Counting pairs by their shells: a lower bound on the ground-state energy of Y²³⁺

In Y²³⁺, 16 electrons move around a fixed nucleus of charge Z = 39. In atomic units their nonrelativistic Hamiltonian is H = Σ h_i + Σ 1/r_ij, with h = −½∇² − Z/r and the second sum over the 120 pairs. We bound the ground-state energy E in the continuum, by reducing H to a function of how many electrons are in each hydrogenic shell. Working is shown rounded, but the final bounds have been verified in exact and interval arithmetic. Bounds on E are rounded outwards, and the windows between them come from the printed numbers. Some other working uses unrounded values, so its last digits may not match, and a number printed as zero may only be small.

The shells K, L, M, N, O, … of h have n = 1, 2, 3, 4, 5, …, levels −760.5/n², and room for 2n² electrons. An electron in the continuum has h ≥ 0, so it does no better than one in a high shell. Without any repulsion the lowest occupation is K²L⁸M⁶, with the energy −760.5(2 + 8/4 + 6/9) = −3549.0. From above, the hydrogenic state 1s² 2s² 2p⁶ 3s² 3p⁴ ³P adds a repulsion of 593.9. Its orbitals do better with the separate charges 38.6 for 1s, 36.9 for 2s, 35 for 2p, 34 for 3s and 31.8 for 3p, made orthogonal in order of n, and give E ≤ −2993.8.

A constant repulsion for each type of pair
Name a pair's type A by its two shells, and let Π_A project on the antisymmetric pair states of that type. Let r_A be the largest eigenvalue of r₁₂ within A, and c_AB the norm of its block between A and B. If a state has parts a and b of those types, then with any positive weights y, 2|a||b| ≤ (y_B/y_A)|a|² + (y_A/y_B)|b|². So on any chosen set of types, the matrix of r₁₂ is at most Σ d_A Π_A, with d_A = r_A + Σ c_AB y_B/y_A summed over the other chosen types. Bazley's inequality says that 1/r₁₂ is at least the inverse of that matrix. So 1/r₁₂ ≥ Σ Π_A/d_A, and pairs of the other types keep no repulsion. Then E is at least the lowest energy of any occupation of the shells. Electrons beyond the shells of those types do best to fill the next shells in order, so we consider only occupations in which they do. Each type that we add raises the d of the others.

We quote r and c for Z = 1, rounded up, so that a pair's repulsion is Z/d. Roughly, r² is the sum of the two shells' mean square radii, and the root mean square radius of an s orbital is n√((5n² + 1)/2), or 1.73 for K, 6.48 for L, 14.4 for M and 25.5 for N. If only one occupation mattered, with p_A pairs of type A, the best y_A would be proportional to √p_A/d_A. For each try we optimize the weights against all occupations, to two digits and between 0.000001 and 1.

To choose which types to try at each step, we take the four lowest occupations, less any that lie above the lowest by more than 3% of the window between our two bounds. We rank the types that keep no repulsion in them by their total number of pairs divided by √(n⁴ + n′⁴), a rough measure of r for the shells n and n′. We try adding each of the top three, and the top two together, as far as there are that many. We stop when nothing is left to try, or when every try gains under 0.6% of the window (1.2% if it adds two types).

Start
Take the types that occur in K²L⁸M⁶.
type | r | c to the types above | y
KK | 2.19 | – | 0.45
KL | 6.27 | 0.64 | 1
LL | 9.71 | 0.25, 0.88 | 0.8
KM | 13.62 | 0.27, 1.82, 0.41 | 0.31
LM | 16.81 | 0.16, 0.42, 2.49, 0.71 | 0.64
MM | 23.32 | 0.05, 0.16, 1.26, 0.40, 2.76 | 0.2
The lowest occupation is K²L⁸M⁶, at −3549.0 + 39(1/4.49 + 16/8.13 + 28/13.42 + 12/22.66 + 48/21.90 + 15/38.72) = −3260.9. Next come K²L⁸M⁵N at −3246.7 and K²L⁸M⁴N² at −3231.4. In K²L⁸M⁶ the couplings cost most for LL, whose d is 9.71 + (0.25·0.45 + 0.88·1 + 0.41·0.31 + 2.49·0.64 + 1.26·0.2)/0.8 = 13.42.

Step 1
When both of a type's shells are full, each of its pair states is occupied exactly once, so the mean eigenvalue of r₁₂ can replace the largest. That follows from keeping the block of r₁₂ as a matrix and using the convexity of 1/x. The means are 5.55 for KL and 7.72 for LL.

Some couplings are forbidden by the Pauli principle. In K²L⁸M⁶, a pair of type MM can't become LM. A pair's set of types may depend on the other electrons' shells, since those commute with everything that acts on the pair. So we can leave out any type for which they leave no room, and its coupling with it. An outer type then pays nothing for its coupling to a full inner shell, so the weights should fall steeply outwards, until an occupation with an inner hole comes down level with the lowest.
try | r | lowest occupations, within 0.6 | gain
use the means | – | K²L⁸M⁶ | 22.7
drop the forbidden couplings | – | K²L⁷M⁷ and K²L⁸M⁶ | 101.3
So we drop the forbidden couplings. The weights become 1 for KK, 0.011 for KL, 0.000037 for LL, 0.00091 for KM, 0.0000088 for LM and 0.000001 for MM. The lowest occupation is K²L⁷M⁷, at −3443.4 + 39(1/2.20 + 14/6.42 + 21/10.34 + 14/35.63 + 49/27.59 + 21/47.61) = −3159.6. Next come K²L⁸M⁶ at −3159.6 and K²L⁸M⁵N at −3154.9. In K²L⁷M⁷ the couplings cost most for LM, whose d is 16.81 + (2.49·0.000037 + 2.76·0.000001)/0.0000088 = 27.59.

Step 2
In K²L⁸M⁵N, the pairs that keep no repulsion are 2 KN, 8 LN and 5 MN.
try | r | lowest occupations, within 0.6 | gain
add KN | 24.07 | K²L⁸M⁶ and K²L⁷M⁷ | 0.0
add LN | 26.99 | K²L⁸M⁶ and K²L⁷M⁷ | −0.2
add MN | 33.43 | K²L⁸M⁶ and K²L⁷M⁷ | −0.3
add LN and MN | 26.99 and 33.43 | K²L⁸M⁶ and K²L⁷M⁷ | −0.3
use the means | – | K²L⁷M⁷ and K²L⁸M⁶ | 21.8
A negative gain comes only from our limits on the weights, since a new type with y → 0 would cost nothing. So we use the means. The weights become 1 for KK, 0.0053 for KL, 0.000009 for LL, 0.0011 for KM, 0.000004 for LM and 0.000001 for MM. The lowest occupation is K²L⁷M⁷, at −3443.4 + 39(1/2.19 + 14/6.65 + 21/10.96 + 14/22.39 + 49/23.10 + 21/34.36) = −3137.8. Next come K²L⁸M⁶ at −3137.7 and K²L⁸M⁵N at −3132.7. In K²L⁷M⁷ the couplings cost most for LM, whose d is 16.81 + (2.49·0.000009 + 2.76·0.000001)/0.000004 = 23.10.

The proof
These are the types that we have chosen.
type | r | c to the types above | y
KK | 2.19 | – | 1
KL | 6.27 | 0.64 | 0.0053
LL | 9.71 | 0.25, 0.88 | 0.000009
KM | 13.62 | 0.27, 1.82, 0.41 | 0.0011
LM | 16.81 | 0.16, 0.42, 2.49, 0.71 | 0.000004
MM | 23.32 | 0.05, 0.16, 1.26, 0.40, 2.76 | 0.000001
There are finitely many occupations to compare, and K²L⁷M⁷ is the lowest of them all. So −3137.8 ≤ E ≤ −2993.8, a window of 144.0.

Where the repulsion went
The hydrogenic state's repulsion is 593.9. Replacing ⟨1/r₁₂⟩ by 1/⟨r₁₂⟩ in each of its pair states leaves 476.2. Using one distance for each type leaves 442.5. Paying for the couplings leaves 411.3.

A second case, with the same method and notation
In Zr¹⁸⁺, 22 electrons move around a fixed nucleus of charge Z = 40. In atomic units their nonrelativistic Hamiltonian is H = Σ h_i + Σ 1/r_ij, with h = −½∇² − Z/r and the second sum over the 231 pairs. We bound the ground-state energy E in the continuum, by reducing H to a function of how many electrons are in each hydrogenic shell.

The shells K, L, M, N, O, … of h have n = 1, 2, 3, 4, 5, …, levels −800/n², and room for 2n² electrons. Without any repulsion the lowest occupation is K²L⁸M¹², with the energy −800(2 + 8/4 + 12/9) = −4266.7. From above, the hydrogenic state 1s² 2s² 2p⁶ 3s² 3p⁶ 3d⁴ ⁵D adds a repulsion of 998.2. Its orbitals do better with the separate charges 39.6 for 1s, 37.8 for 2s, 36 for 2p, 34.1 for 3s, 31.5 for 3p and 27.5 for 3d, made orthogonal in order of n, and give E ≤ −3363.6.

We quote r and c for Z = 1, rounded up, so that a pair's repulsion is Z/d. Roughly, r² is the sum of the two shells' mean square radii, and the root mean square radius of an s orbital is n√((5n² + 1)/2), or 1.73 for K, 6.48 for L, 14.4 for M and 25.5 for N.

Start
Take the types that occur in K²L⁸M¹².
type | r | c to the types above | y
KK | 2.19 | – | 0.46
KL | 6.27 | 0.64 | 0.98
LL | 9.71 | 0.25, 0.88 | 0.71
KM | 13.62 | 0.27, 1.82, 0.41 | 0.54
LM | 16.81 | 0.16, 0.42, 2.49, 0.71 | 0.99
MM | 23.32 | 0.05, 0.16, 1.26, 0.40, 2.76 | 0.57
The lowest occupation is K²L⁸M¹², at −4266.7 + 40(1/4.66 + 16/8.73 + 28/15.88 + 24/19.42 + 96/21.06 + 66/30.38) = −3795.6. Next come K²L⁸M¹¹N at −3790.5 and K²L⁸M¹⁰N² at −3784.1. In K²L⁸M¹² the couplings cost most for LM, whose d is 16.81 + (0.16·0.46 + 0.42·0.98 + 2.49·0.71 + 0.71·0.54 + 2.76·0.57)/0.99 = 21.06.

Step 1
In K²L⁸M¹¹N, the pairs that keep no repulsion are 2 KN, 8 LN and 11 MN.

When both of a type's shells are full, each of its pair states is occupied exactly once, so the mean eigenvalue of r₁₂ can replace the largest. The means are 5.55 for KL and 7.72 for LL.

Some couplings are forbidden by the Pauli principle. In K²L⁸M¹², a pair of type MM can't become LM.
try | r | lowest occupations, within 1 | gain
add KN | 24.07 | K²L⁸M¹² | 0.0
add LN | 26.99 | K²L⁸M¹² | 0.0
add MN | 33.43 | K²L⁸M¹² | 0.0
add LN and MN | 26.99 and 33.43 | K²L⁸M¹² | 0.0
use the means | – | K²L⁸M¹² | 17.9
drop the forbidden couplings | – | K²L⁷M¹³, K²L⁸M⁹N³ and K²L⁸M¹⁰N² | 132.2
So we drop the forbidden couplings. The weights become 1 for KK, 0.0042 for KL, 0.0000047 for LL, 0.0012 for KM, 0.0000028 for LM and 0.000001 for MM. The lowest occupation is K²L⁷M¹³, at −4155.6 + 40(1/2.19 + 14/6.79 + 21/11.46 + 26/19.99 + 91/21.98 + 78/31.05) = −3663.4. Next come K²L⁸M⁹N³ at −3663.3 and K²L⁸M¹⁰N² at −3662.9. In K²L⁷M¹³ the couplings cost most for LM, whose d is 16.81 + (2.49·0.0000047 + 2.76·0.000001)/0.0000028 = 21.98.

Step 2
In K²L⁸M⁹N³, the pairs that keep no repulsion are 6 KN, 24 LN, 27 MN and 3 NN.
try | r | lowest occupations, within 1 | gain
add KN | 24.07 | K²L⁸M¹⁰N², K²L⁷M¹³ and K²L⁸M⁹N³ | 0.4
add LN | 26.99 | K²L⁸M¹⁰N², K²L⁷M¹³ and K²L⁸M¹¹N | 0.9
add MN | 33.43 | K²L⁷M¹³, K²L⁸M¹¹N, K²L⁸M¹² and 1 more | 1.7
add LN and MN | 26.99 and 33.43 | K²L⁷M¹³, K²L⁸M¹¹N, K²L⁸M¹² and 1 more | 1.6
use the means | – | K²L⁸M⁹N³, K²L⁸M¹⁰N² and K²L⁷M¹³ | 12.5
So we use the means. The weights become 1 for KK, 0.0029 for KL, 0.0000023 for LL, 0.0013 for KM, 0.000002 for LM and 0.000001 for MM. The lowest occupation is K²L⁸M⁹N³, at −4150.0 + 40(1/2.19 + 16/6.37 + 28/10.43 + 18/13.62 + 72/18.19 + 36/23.32) = −3650.9. Next come K²L⁸M¹⁰N² at −3650.9 and K²L⁷M¹³ at −3650.8. In K²L⁸M⁹N³ the couplings cost most for LL, whose d is 7.72 + (2.49·0.000002 + 1.26·0.000001)/0.0000023 = 10.43.

Step 3
In K²L⁸M⁹N³, the pairs that keep no repulsion are 6 KN, 24 LN, 27 MN and 3 NN.
try | r | lowest occupations, within 1 | gain
add KN | 24.07 | K²L⁷M¹³, K²L⁸M¹⁰N² and K²L⁸M⁹N³ | 0.1
add LN | 26.99 | K²L⁷M¹³, K²L⁸M¹⁰N² and K²L⁸M⁹N³ | −0.3
add MN | 33.43 | K²L⁷M¹³, K²L⁸M¹⁰N² and K²L⁸M¹¹N | 0.0
add LN and MN | 26.99 and 33.43 | K²L⁷M¹³, K²L⁸M¹⁰N² and K²L⁸M¹¹N | −0.2
A negative gain comes only from our limits on the weights, since a new type with y → 0 would cost nothing. The gain is small, so we stop.

The proof
These are the types that we have chosen.
type | r | c to the types above | y
KK | 2.19 | – | 1
KL | 6.27 | 0.64 | 0.0029
LL | 9.71 | 0.25, 0.88 | 0.0000023
KM | 13.62 | 0.27, 1.82, 0.41 | 0.0013
LM | 16.81 | 0.16, 0.42, 2.49, 0.71 | 0.000002
MM | 23.32 | 0.05, 0.16, 1.26, 0.40, 2.76 | 0.000001
There are finitely many occupations to compare, and K²L⁸M⁹N³ is the lowest of them all. So −3651.0 ≤ E ≤ −3363.6, a window of 287.4.

Where the repulsion went
The hydrogenic state's repulsion is 998.2. Replacing ⟨1/r₁₂⟩ by 1/⟨r₁₂⟩ in each of its pair states leaves 808.5. Using one distance for each type leaves 690.8. Paying for the couplings leaves 620.9. The occupation K²L⁸M⁹N³ then lies another 5.2 below K²L⁸M¹².

A third case, with the same method and notation
In Zr¹¹⁺, 29 electrons move around a fixed nucleus of charge Z = 40. In atomic units their nonrelativistic Hamiltonian is H = Σ h_i + Σ 1/r_ij, with h = −½∇² − Z/r and the second sum over the 406 pairs. We bound the ground-state energy E in the continuum, by reducing H to a function of how many electrons are in each hydrogenic shell.

The shells K, L, M, N, O, … of h have n = 1, 2, 3, 4, 5, …, levels −800/n², and room for 2n² electrons. Without any repulsion the lowest occupation is K²L⁸M¹⁸N, with the energy −800(2 + 8/4 + 18/9 + 1/16) = −4850. From above, the hydrogenic state 1s² 2s² 2p⁶ 3s² 3p⁶ 3d¹⁰ 4s ²S adds a repulsion of 1573. Its orbitals do better with the separate charges 39.6 for 1s, 37.6 for 2s, 35.8 for 2p, 33.6 for 3s, 30.4 for 3p, 24.6 for 3d and 28.4 for 4s, made orthogonal in order of n, and give E ≤ −3485.

We quote r and c for Z = 1, rounded up, so that a pair's repulsion is Z/d. Roughly, r² is the sum of the two shells' mean square radii, and the root mean square radius of an s orbital is n√((5n² + 1)/2), or 1.73 for K, 6.48 for L, 14.4 for M, 25.5 for N and 39.7 for O.

Start
Take the types that occur in K²L⁸M¹⁸N.
type | r | c to the types above | y
KK | 2.19 | – | 0.36
KL | 6.27 | 0.64 | 0.76
LL | 9.71 | 0.25, 0.88 | 0.5
KM | 13.62 | 0.27, 1.82, 0.41 | 0.57
LM | 16.81 | 0.16, 0.42, 2.49, 0.71 | 1
MM | 23.32 | 0.05, 0.16, 1.26, 0.40, 2.76 | 0.75
KN | 24.07 | 0.17, 0.77, 0.20, 3.78, 0.36, 0.16 | 0.000001
LN | 26.99 | 0.10, 0.24, 1.05, 0.44, 3.80, 1.84, 0.73 | 0.000001
MN | 33.43 | 0.05, 0.12, 0.78, 0.21, 1.65, 5.37, 0.30, 2.25 | 0.056
The lowest occupation is K²L⁸M¹⁸N, at −4850 + 40(1/4.87 + 16/9.24 + 28/18.65 + 36/18.37 + 144/21.00 + 153/28.73 + 2/3397824.80 + 8/6300227.72 + 18/145.87) = −4142. Next come K²L⁸M¹⁷N² at −4142 and K²L⁸M¹⁶N³ at −4141. In K²L⁸M¹⁸N the couplings cost most for LM, whose d is 16.81 + (0.16·0.36 + 0.42·0.76 + 2.49·0.5 + 0.71·0.57 + 2.76·0.75 + 0.36·0.000001 + 3.80·0.000001 + 1.65·0.056)/1 = 21.00.

Step 1
In K²L⁸M¹⁷N², the pairs that keep no repulsion are 1 NN.

When both of a type's shells are full, each of its pair states is occupied exactly once, so the mean eigenvalue of r₁₂ can replace the largest. The means are 5.55 for KL, 7.72 for LL, 11.62 for KM, 12.74 for LM and 16.51 for MM.

Some couplings are forbidden by the Pauli principle. In K²L⁸M¹⁸N, a pair of type MN can't become MM.
try | r | lowest occupations, within 2 | gain
add NN | 42.95 | K²L⁸M¹⁸N, K²L⁸M¹⁷N² and K²L⁸M¹⁶N³ | 0
use the means | – | K²L⁸M¹⁷N² | 17
drop the forbidden couplings | – | K²L⁷M¹⁷N³, K²L⁸M¹⁶N³, K²L⁸M¹⁷O² and 4 more | 169
So we drop the forbidden couplings. The weights become 1 for KK, 0.0018 for KL, 0.00001 for LL, 0.0009 for KM, 0.000011 for LM, 0.0000058 for MM, 0.000078 for KN, 0.000001 for LN and 0.0000015 for MN. The lowest occupation is K²L⁷M¹⁷N³, at −4661 + 40(1/2.19 + 14/7.22 + 21/12.67 + 34/17.60 + 119/21.10 + 136/30.26 + 6/85.52 + 21/82.67 + 51/67.79) = −3973. Next come K²L⁸M¹⁶N³ at −3973 and K²L⁸M¹⁷O² at −3973. In K²L⁷M¹⁷N³ the couplings cost most for LM, whose d is 16.81 + (2.49·0.00001 + 2.76·0.0000058 + 3.80·0.000001 + 1.65·0.0000015)/0.000011 = 21.10.

Step 2
In K²L⁷M¹⁷N³, the pairs that keep no repulsion are 3 NN.
try | r | lowest occupations, within 2 | gain
add NN | 42.95 | K²L⁷M¹⁷N³, K²L⁸M¹⁶N³, K²L⁸M¹⁷O² and 3 more | 0
add LO | 40.34 | K²L⁷M¹⁷N³, K²L⁸M¹⁷N², K²L⁸M¹⁷NO and 3 more | 0
add MO | 46.49 | K²L⁷M¹⁷N³, K²L⁸M¹⁶N³, K²L⁸M¹⁷N² and 3 more | 0
add LO and MO | 40.34 and 46.49 | K²L⁷M¹⁷N³, K²L⁸M¹⁷N², K²L⁸M¹⁶N³ and 3 more | 0
use the means | – | K²L⁷M¹⁷N³, K²L⁸M¹⁶N³, K²L⁸M¹⁶N²O and 4 more | 6
So we use the means. The weights become 1 for KK, 0.0015 for KL, 0.0000075 for LL, 0.00095 for KM, 0.0000092 for LM, 0.0000065 for MM, 0.000088 for KN, 0.000001 for LN and 0.0000018 for MN. The lowest occupation is K²L⁷M¹⁷N³, at −4661 + 40(1/2.19 + 14/7.48 + 21/13.09 + 34/16.85 + 119/21.53 + 136/29.00 + 6/78.05 + 21/73.88 + 51/62.51) = −3967. Next come K²L⁸M¹⁶N³ at −3967 and K²L⁸M¹⁶N²O at −3967. In K²L⁷M¹⁷N³ the couplings cost most for LM, whose d is 16.81 + (2.49·0.0000075 + 2.76·0.0000065 + 3.80·0.000001 + 1.65·0.0000018)/0.0000092 = 21.53.

Step 3
In K²L⁷M¹⁷N³, the pairs that keep no repulsion are 3 NN.
try | r | lowest occupations, within 2 | gain
add NN | 42.95 | K²L⁷M¹⁷N³, K²L⁸M¹⁶N³, K²L⁸M¹⁶N²O and 3 more | 0
add LO | 40.34 | K²L⁸M¹⁶N³, K²L⁷M¹⁷N³ and K²L⁸M¹⁶N²O | 0
add MO | 46.49 | K²L⁷M¹⁷N³, K²L⁸M¹⁶N³ and K²L⁸M¹⁶N²O | 0
add NN and MO | 42.95 and 46.49 | K²L⁷M¹⁷N³, K²L⁸M¹⁶N³ and K²L⁸M¹⁶N²O | 0
Nothing here helps, so we stop.

The proof
These are the types that we have chosen.
type | r | c to the types above | y
KK | 2.19 | – | 1
KL | 6.27 | 0.64 | 0.0015
LL | 9.71 | 0.25, 0.88 | 0.0000075
KM | 13.62 | 0.27, 1.82, 0.41 | 0.00095
LM | 16.81 | 0.16, 0.42, 2.49, 0.71 | 0.0000092
MM | 23.32 | 0.05, 0.16, 1.26, 0.40, 2.76 | 0.0000065
KN | 24.07 | 0.17, 0.77, 0.20, 3.78, 0.36, 0.16 | 0.000088
LN | 26.99 | 0.10, 0.24, 1.05, 0.44, 3.80, 1.84, 0.73 | 0.000001
MN | 33.43 | 0.05, 0.12, 0.78, 0.21, 1.65, 5.37, 0.30, 2.25 | 0.0000018
There are finitely many occupations to compare, and K²L⁷M¹⁷N³ is the lowest of them all. So −3968 ≤ E ≤ −3485, a window of 483.

Where the repulsion went
The hydrogenic state's repulsion is 1573. Replacing ⟨1/r₁₂⟩ by 1/⟨r₁₂⟩ in each of its pair states leaves 1281. Using one distance for each type leaves 1262. Paying for the couplings leaves 1200. The occupation K²L⁷M¹⁷N³ then lies another 317 below K²L⁸M¹⁸N.

A fourth case, with the same method and notation
In Y⁵⁺, 34 electrons move around a fixed nucleus of charge Z = 39. In atomic units their nonrelativistic Hamiltonian is H = Σ h_i + Σ 1/r_ij, with h = −½∇² − Z/r and the second sum over the 561 pairs. We bound the ground-state energy E in the continuum, by reducing H to a function of how many electrons are in each hydrogenic shell.

The shells K, L, M, N, O, … of h have n = 1, 2, 3, 4, 5, …, levels −760.5/n², and room for 2n² electrons. Without any repulsion the lowest occupation is K²L⁸M¹⁸N⁶, with the energy −760.5(2 + 8/4 + 18/9 + 6/16) = −4848. From above, the hydrogenic state 1s² 2s² 2p⁶ 3s² 3p⁶ 3d¹⁰ 4s² 4p⁴ ³P adds a repulsion of 1827. Its orbitals do better with the separate charges 38.5 for 1s, 36.5 for 2s, 34.7 for 2p, 32.5 for 3s, 29.3 for 3p, 23.3 for 3d, 26.8 for 4s and 23.1 for 4p, made orthogonal in order of n, and give E ≤ −3300.

Start
Take the types that occur in K²L⁸M¹⁸N⁶.
type | r | c to the types above | y
KK | 2.19 | – | 0.36
KL | 6.27 | 0.64 | 0.8
LL | 9.71 | 0.25, 0.88 | 0.5
KM | 13.62 | 0.27, 1.82, 0.41 | 0.58
LM | 16.81 | 0.16, 0.42, 2.49, 0.71 | 1
MM | 23.32 | 0.05, 0.16, 1.26, 0.40, 2.76 | 0.73
KN | 24.07 | 0.17, 0.77, 0.20, 3.78, 0.36, 0.16 | 0.065
LN | 26.99 | 0.10, 0.24, 1.05, 0.44, 3.80, 1.84, 0.73 | 0.13
MN | 33.43 | 0.05, 0.12, 0.78, 0.21, 1.65, 5.37, 0.30, 2.25 | 0.27
NN | 42.95 | 0.02, 0.05, 0.26, 0.11, 0.64, 3.13, 0.25, 1.17, 5.63 | 0.0000014
The occupation K²L⁸M¹⁸N⁶ now has the energy −4848 + 39(1/5.04 + 16/9.24 + 28/19.31 + 36/19.00 + 144/21.84 + 153/30.81 + 12/79.80 + 48/79.35 + 108/57.53 + 15/3467435.81) = −4089. The lowest occupation is K²L⁸M¹⁸N⁴O², at −4814 + 39(1/5.04 + 16/9.24 + 28/19.31 + 36/19.00 + 144/21.84 + 153/30.81 + 8/79.80 + 32/79.35 + 72/57.53 + 6/3467435.81) = −4089. Next come K²L⁸M¹⁸N⁵O at −4089 and K²L⁸M¹⁸N³O³ at −4089. In K²L⁸M¹⁸N⁴O² the couplings cost most for LM, whose d is 16.81 + (0.16·0.36 + 0.42·0.8 + 2.49·0.5 + 0.71·0.58 + 2.76·0.73 + 0.36·0.065 + 3.80·0.13 + 1.65·0.27 + 0.64·0.0000014)/1 = 21.84.

Step 1
In K²L⁸M¹⁸N⁴O², the pairs that keep no repulsion are 4 KO, 16 LO, 36 MO, 8 NO and 1 OO.

When both of a type's shells are full, each of its pair states is occupied exactly once, so the mean eigenvalue of r₁₂ can replace the largest. The means are 5.55 for KL, 7.72 for LL, 11.62 for KM, 12.74 for LM and 16.51 for MM.

Some couplings are forbidden by the Pauli principle. In K²L⁸M¹⁸N⁶, a pair of type NN can't become MN.
try | r | lowest occupations, within 2 | gain
add LO | 40.34 | K²L⁸M¹⁸N⁵O, K²L⁸M¹⁸N⁴O², K²L⁸M¹⁸N⁶ and 4 more | 1
add MO | 46.49 | K²L⁸M¹⁸N⁵O, K²L⁸M¹⁸N⁶, K²L⁸M¹⁸N⁴O² and 4 more | 2
add NO | 56.08 | K²L⁸M¹⁸N³O³, K²L⁸M¹⁸N⁴O², K²L⁸M¹⁸N²O⁴ and 4 more | 0
add LO and MO | 40.34 and 46.49 | K²L⁸M¹⁸N⁵O, K²L⁸M¹⁸N⁶, K²L⁸M¹⁸N⁴O² and 4 more | 2
use the means | – | K²L⁸M¹⁷N⁴O³, K²L⁸M¹⁷N⁵O², K²L⁸M¹⁷N³O⁴ and 5 more | 25
drop the forbidden couplings | – | K²L⁷M¹⁷N⁶O², K²L⁷M¹⁷N⁵O³, K²L⁸M¹⁷O⁷ and 6 more | 174
So we drop the forbidden couplings. The weights become 1 for KK, 0.0041 for KL, 0.000037 for LL, 0.0019 for KM, 0.000035 for LM, 0.00002 for MM, 0.00019 for KN, 0.000004 for LN, 0.0000061 for MN and 0.000001 for NN. The lowest occupation is K²L⁷M¹⁷N⁶O², at −4634 + 39(1/2.19 + 14/7.16 + 21/12.31 + 34/17.94 + 119/21.76 + 136/30.31 + 12/78.58 + 42/73.68 + 102/62.90 + 15/104.37) = −3915. Next come K²L⁷M¹⁷N⁵O³ at −3915 and K²L⁸M¹⁷O⁷ at −3915. In K²L⁷M¹⁷N⁶O² the couplings cost most for LM, whose d is 16.81 + (2.49·0.000037 + 2.76·0.00002 + 3.80·0.000004 + 1.65·0.0000061 + 0.64·0.000001)/0.000035 = 21.76.

Step 2
In K²L⁷M¹⁷N⁶O², the pairs that keep no repulsion are 4 KO, 14 LO, 34 MO, 12 NO and 1 OO.
try | r | lowest occupations, within 2 | gain
add LO | 40.34 | K²L⁸M¹⁷NO⁶, K²L⁷M¹⁷N⁸, K²L⁷M¹⁷N⁷O and 9 more | 11
add MO | 46.49 | K²L⁷M¹⁷N⁸, K²L⁸M¹⁷N²O⁵, K²L⁸M¹⁷N³O⁴ and 6 more | 15
add NO | 56.08 | K²L⁷M¹⁷N⁸, K²L⁸M¹⁷O⁷, K²L⁷M¹⁷N⁷O and 7 more | 0
add LO and MO | 40.34 and 46.49 | K²L⁷M¹⁷N⁸, K²L⁸M¹⁷N³O⁴, K²L⁸M¹⁷N⁴O³ and 10 more | 16
use the means | – | K²L⁷M¹⁷N³O⁵, K²L⁷M¹⁷N⁴O⁴, K²L⁸M¹⁶O⁸ and 13 more | 7
Going by the gain for each type added, we add MO. Of the chosen types, it couples most to MN (c = 6.73) and NN (c = 4.39). The weights become 1 for KK, 0.0019 for KL, 0.000018 for LL, 0.00096 for KM, 0.000018 for LM, 0.000011 for MM, 0.00021 for KN, 0.0000043 for LN, 0.0000051 for MN, 0.000001 for NN and 0.0000011 for MO. The lowest occupation is K²L⁷M¹⁷N⁸, at −4669 + 39(1/2.19 + 14/7.29 + 21/12.71 + 34/18.07 + 119/22.45 + 136/31.55 + 16/48.37 + 56/50.69 + 136/55.29 + 28/93.04) = −3900. Next come K²L⁸M¹⁷N²O⁵ at −3900 and K²L⁸M¹⁷N³O⁴ at −3899.

Step 3
In K²L⁸M¹⁷N²O⁵, the pairs that keep no repulsion are 10 KO, 40 LO, 10 NO and 10 OO.
try | r | lowest occupations, within 2 | gain
add KO | 37.54 | K²L⁸M¹⁷N³O⁴, K²L⁷M¹⁷N⁸, K²L⁸M¹⁷N⁴O³ and 9 more | 0
add LO | 40.34 | K²L⁷M¹⁷N⁸, K²L⁸M¹⁷N³O⁴, K²L⁸M¹⁷N⁴O³ and 10 more | 1
add NO | 56.08 | K²L⁷M¹⁷N⁸, K²L⁸M¹⁷N²O⁵, K²L⁸M¹⁷N³O⁴ and 10 more | 0
add LO and NO | 40.34 and 56.08 | K²L⁷M¹⁷N⁸, K²L⁸M¹⁷N³O⁴, K²L⁸M¹⁶N⁸ and 12 more | 1
use the means | – | K²L⁷M¹⁷N⁷O, K²L⁸M¹⁷N²O⁵, K²L⁸M¹⁶N⁶O² and 13 more | 6
So we use the means. The weights become 1 for KK, 0.0015 for KL, 0.000012 for LL, 0.00096 for KM, 0.000015 for LM, 0.000011 for MM, 0.00023 for KN, 0.0000037 for LN, 0.0000054 for MN, 0.000001 for NN and 0.0000011 for MO. The lowest occupation is K²L⁷M¹⁷N⁷O, at −4652 + 39(1/2.19 + 14/7.57 + 21/13.56 + 34/17.39 + 119/22.47 + 136/30.84 + 14/44.91 + 49/49.93 + 119/52.91 + 21/92.11 + 17/123.55) = −3894. Next come K²L⁸M¹⁷N²O⁵ at −3894 and K²L⁸M¹⁶N⁶O² at −3894. In K²L⁷M¹⁷N⁷O the couplings cost most for LM, whose d is 16.81 + (2.49·0.000012 + 2.76·0.000011 + 3.80·0.0000037 + 1.65·0.0000054 + 0.64·0.000001 + 0.90·0.0000011)/0.000015 = 22.47.

Step 4
In K²L⁷M¹⁷N⁷O, the pairs that keep no repulsion are 2 KO, 7 LO and 7 NO.
try | r | lowest occupations, within 2 | gain
add KO | 37.54 | K²L⁷M¹⁷N⁷O, K²L⁸M¹⁷N²O⁵, K²L⁷M¹⁷N⁶O² and 13 more | 0
add LO | 40.34 | K²L⁷M¹⁷N⁷O, K²L⁷M¹⁷N⁶O², K²L⁸M¹⁶N⁶O² and 15 more | 1
add NO | 56.08 | K²L⁷M¹⁷N⁷O, K²L⁸M¹⁷O⁷, K²L⁷M¹⁷N⁸ and 12 more | 0
add LO and NO | 40.34 and 56.08 | K²L⁷M¹⁷N⁷O, KL⁸M¹⁸N⁷, K²L⁸M¹⁷O⁷ and 12 more | 1
The gain is small, so we stop.

The proof
These are the types that we have chosen.
type | r | c to the types above | y
KK | 2.19 | – | 1
KL | 6.27 | 0.64 | 0.0015
LL | 9.71 | 0.25, 0.88 | 0.000012
KM | 13.62 | 0.27, 1.82, 0.41 | 0.00096
LM | 16.81 | 0.16, 0.42, 2.49, 0.71 | 0.000015
MM | 23.32 | 0.05, 0.16, 1.26, 0.40, 2.76 | 0.000011
KN | 24.07 | 0.17, 0.77, 0.20, 3.78, 0.36, 0.16 | 0.00023
LN | 26.99 | 0.10, 0.24, 1.05, 0.44, 3.80, 1.84, 0.73 | 0.0000037
MN | 33.43 | 0.05, 0.12, 0.78, 0.21, 1.65, 5.37, 0.30, 2.25 | 0.0000054
NN | 42.95 | 0.02, 0.05, 0.26, 0.11, 0.64, 3.13, 0.25, 1.17, 5.63 | 0.000001
MO | 46.49 | 0.03, 0.09, 0.47, 0.14, 0.90, 2.18, 0.19, 1.77, 6.73, 4.39 | 0.0000011
There are finitely many occupations to compare, and K²L⁷M¹⁷N⁷O is the lowest of them all. So −3894 ≤ E ≤ −3300, a window of 594.

Where the repulsion went
The hydrogenic state's repulsion is 1827. Replacing ⟨1/r₁₂⟩ by 1/⟨r₁₂⟩ in each of its pair states leaves 1484. Using one distance for each type leaves 1423. Paying for the couplings leaves 1289. The occupation K²L⁷M¹⁷N⁷O then lies another 334 below K²L⁸M¹⁸N⁶.